Effective mass along ∇x from the ground state's density, in an oblique lattice with plane group p2

In the infinite continuum, H = −∇² + (∇²√ρ)/√ρ has ground state √ρ, where

ρ = 1 − 0.25 C₁ − 0.35 C₂
C₁ = cos y
C₂ = cos(x − y)

The coordinates are the phases of the reciprocal basis vectors, in which ∇² = ∂x² + 0.5∂x∂y + 1.5∂y². For small k along ∇x the lowest band is φ|k|². Bound φ = m/m*, which is also a mean-field condensate's superfluid fraction at this density.

Bounds are rounded outwards (lower ones down, upper ones up). Percentages come from the printed numbers.

For periodic u, the state √ρ exp(iκ(x + u)) has energy κ²J, where J = ⟨ρ|∇(x + u)|²⟩ is a mean over the cell. The best u is exact to order κ², so φ = min J. Term by term, 0.4 ≤ ρ ≤ 1.6, so φ ≥ 0.4. By Cauchy–Schwarz, any conserved current also gives a lower bound. A uniform one gives φ ≥ 1/⟨1/ρ⟩ ≥ 0.89. At fixed x, ρ averages to 1, so no u(x) improves on φ ≤ 1.

Any u has a residual r = ∇·ρ∇(x + u), and correcting it would lower J by exactly ⟨r (−∇·ρ∇)⁻¹ r⟩. Replacing ρ there by its extremes puts the minimum between J − R/0.4 and J − R/1.6, where R = ⟨r (−∇²)⁻¹ r⟩. These six waves are needed, with −∇²f = tf:

wave | t | mean square
f₁ = sin y | 1.5 | 1/2
f₂ = sin(x − y) | 2 | 1/2
f₃ = sin x | 1 | 1/2
f₄ = sin(x − 2y) | 6 | 1/2
f₅ = sin 2y | 6 | 1/2
f₆ = sin(2x − 2y) | 8 | 1/2

∇x·∇C₁ = −0.25 f₁ and ∇x·∇C₂ = −0.75 f₂. So u = 0 has r = 0.0625 f₁ + 0.2625 f₂ and R = 0.0625²×(1/2)/1.5 + 0.2625²×(1/2)/2 ≈ 0.01853, giving 0.953 ≤ φ ≤ 0.989. Next vary u in f₁ and f₂.

−∇·(C₁∇f₁) = (3/2) f₅
−∇·(C₂∇f₁) = (1/8) f₃ − (11/8) f₄
−∇·(C₁∇f₂) = (3/8) f₃ + (13/8) f₄
−∇·(C₂∇f₂) = 2 f₆

With coefficients c₁ and c₂, J = 1 − 0.0625 c₁ − 0.2625 c₂ + 0.75 c₁² + c₂². Near its minimum, u = 0.04 f₁ + 0.13 f₂ has J ≈ 0.98148 and
r = 0.0025 f₁ + 0.0025 f₂ + 0.0139375 f₃ + 0.0335625 f₄ + 0.015 f₅ + 0.091 f₆.
Then R ≈ 0.000731 (its largest parts being 71% from f₆, 13% from f₃ and 13% from f₄), so 0.9796 ≤ φ ≤ 0.9811. The best u has the symmetry of ∇x·∇ρ, and all such waves up to a cutoff give:

symmetrized waves in u | J ≤ | φ ≥ | φ ≤ | width/(1 − φ) | time
3 with t ≤ 2 | 0.9814 | 0.9797 | 0.9810 | 6.7% | 0.9 ms
8 with t ≤ 6 | 0.9813 | 0.9798 | 0.9810 | 6.2% | 0.8 ms
18 with t ≤ 13.5 | 0.980673 | 0.980565 | 0.980646 | 0.42% | 0.8 ms
40 with t ≤ 31 | 0.9806231 | 0.9806204 | 0.9806224 | 0.010% | 1 ms
88 with t ≤ 69 | 0.98062177 | 0.98062175 | 0.98062176 | 5.2×10⁻⁵% | 2 ms

So 1.01976117 ≤ m*/m ≤ 1.01976119. Second order in ρ − 1 gives 1 − 0.01853, which is provably too high, by about 4.4% of 1 − φ. Along ∇y, φ lies in [0.9322, 0.9323], so that direction is heavier.

Changing the modulation gives:

ρ | second order | certified φ
1 − 0.125 C₁ − 0.175 C₂ | 0.9954 | [0.9953, 0.9954]
1 − 0.35 C₂ | 0.9828 | [0.9822, 0.9823]
1 − 0.25 C₁ | 0.9987 | [0.9986, 0.9987]